One electron on the bare nuclei of C₂H₆S₂ (SMILES SCCS)

The 10 nuclei of C₂H₆S₂ are fixed by this idealized Z-matrix, in bohr and degrees:
S1
C2 S1 3.45
C3 C2 2.9 S1 113
S4 C3 3.45 C2 113 S1 −70
H5 S1 2.55 C2 97 C3 −60
H6 C2 2.05 S1 107 H5 60
H7 C2 2.05 S1 109 H5 175
H8 C3 2.05 C2 109 S1 170
H9 C3 2.05 C2 111 S1 55
H10 S4 2.55 C3 96 C2 55
One nonrelativistic electron in ℝ³ has H = −½Δ − Σ Zᵢ/rᵢ in atomic units. We enclose the deepest levels of this ion, C₂H₆S₂⁴⁹⁺.

Bounds are rounded outwards (lower ones down, upper ones up). Percentages come from the printed numbers.

Near a nucleus Z, the other 9 attract by Φ + U₁ + U₂ + …, where the multipole Uₗ has the angular mean square (Mₗrˡ)²/(2l+1), so M₁ is the field. Its 1s level should be near e = −Z²/2 − Φ. Distances are shown rounded, but all sums use them unrounded.
S1: Φ = 6/3.45 + 6/5.30 + 16/6.68 + 1/2.55 + 1/4.50 + 1/4.55 + 1/7.08 + 1/5.62 + 1/5.32 ≈ 6.608, so e ≈ −134.608. The fields, 0.50 from C2, 0.36 from S4, 0.21 from C3, 0.15 from H5 and 5 more, combine to M₁ = 1.12; M₂ = 0.178 and M₃ = 0.055.
S4: Φ = 16/6.68 + 6/5.30 + 6/3.45 + 1/7.47 + 1/7.08 + 1/5.62 + 1/4.52 + 1/4.59 + 1/2.55 ≈ 6.550, so e ≈ −134.550. The fields, 0.50 from C3, 0.36 from S1, 0.21 from C2, 0.15 from H10 and 5 more, combine to M₁ = 1.16; M₂ = 0.192 and M₃ = 0.053.

Cutting space into disjoint balls and their exterior, with Neumann conditions, lowers every level. For a nucleus alone in a ball of radius d, the slopes of hydrogen's regular s and p solutions at Zd give floors, in units of Z²: S (d = 1) has its first two levels above −0.501×256 and −0.126×256; C (d = 0.7) has no level under −0.522×36; H (d = 0.5) has no level under −3.056. In S1's ball the others attract by at most Σ Z/(distance − 1) ≈ 6/2.45 + 6/4.30 + 16/5.68 + 1/1.55 + 1/3.50 + 1/3.55 + 1/6.08 + 1/4.62 + 1/4.32, which rounds up to 8.5. The exterior's potential is harmonic, so it is lowest on some ball's surface. For each ball, here are that attraction, the floors under its first two levels, and the floor under the potential on its surface.
ball | others | first | second | surface
S1, S4 | 8.5 | −136.8 | −40.8 | −24.5
C2, C3 | 14.6 | −33.4 | – | −23.2
H10 (the worst H) | 14.8 | −17.9 | – | −16.8
So at most 2 levels lie under ρ = −40.8, set by S1's second level, and the ground energy is at least −136.8, against −1250 for the united atom. The balls tried give no ρ a full hartree above the 1s levels of C, so those aren't enclosed.

With that count, Temple's lower bound lies about σ²/(−40.8 − e) under the energy of a trial function with variance σ². A plain 1s has σ² ≈ M₁²/Z² + 9M₂²/2Z⁴ + 45M₃²/Z⁶. The factor 1 + Σ Uₗ(1/(lZ²) + r/((l+1)Z)), over l ≤ L, cancels those multipoles and gains about 9M₁²/4Z⁴ + 15M₂²/2Z⁶ + 525M₃²/8Z⁸.
S1: σ² ≈ 1.12²/256 + 0.178²/14564 + 0.055²/372827 ≈ 0.0049, and with every remainder bounded it is at most 0.0050, costing 0.0050/93.8 = 5.3×10⁻⁵. Polarizing gains 4.3×10⁻⁵ + 1.4×10⁻⁸ + 4.6×10⁻¹¹, and leaves σ² ≤ 2.5×10⁻⁶, 2.3×10⁻⁸, 1.4×10⁻⁸ for L = 1, 2, 3.
S4: σ² ≈ 1.16²/256 + 0.192²/14564 + 0.053²/372827 ≈ 0.0053, and with every remainder bounded it is at most 0.0053, costing 0.0053/93.8 = 5.7×10⁻⁵. Polarizing gains 4.6×10⁻⁵ + 1.6×10⁻⁸ + 4.3×10⁻¹¹, and leaves σ² ≤ 2.8×10⁻⁶, 2.4×10⁻⁸, 1.6×10⁻⁸ for L = 1, 2, 3.

Lehmann's method treats the 2 functions together: if (H−λ)(H−ρ) is negative on the span of m of them, m levels lie between λ and ρ. Terms between sites are bounded by Cauchy–Schwarz. This and Ritz's upper bounds take 0.2 s of interval arithmetic. The table has each level's enclosure without polarization, its widths before rounding as L grows, and the best enclosure.
level | near | L=0 | widths at L=1, 2, 3 | best | width/Φ
1 | S1 | [−134.607944, −134.607890] | 3×10⁻⁸, 2×10⁻¹⁰, 1×10⁻¹⁰ | [−134.607933788, −134.607933787] | 2×10⁻⁸%
2 | S4 | [−134.550479, −134.550422] | 3×10⁻⁸, 2×10⁻¹⁰, 2×10⁻¹⁰ | [−134.550468281, −134.550468280] | 2×10⁻⁸%

The S levels spread over at least 0.0574, from S1 up to S4. To more digits S4's e is in [−134.5504222, −134.5504221], so level 2 lies between 4.60×10⁻⁵ and 4.62×10⁻⁵ below it. The balls' −136.8 was 1.6% too low.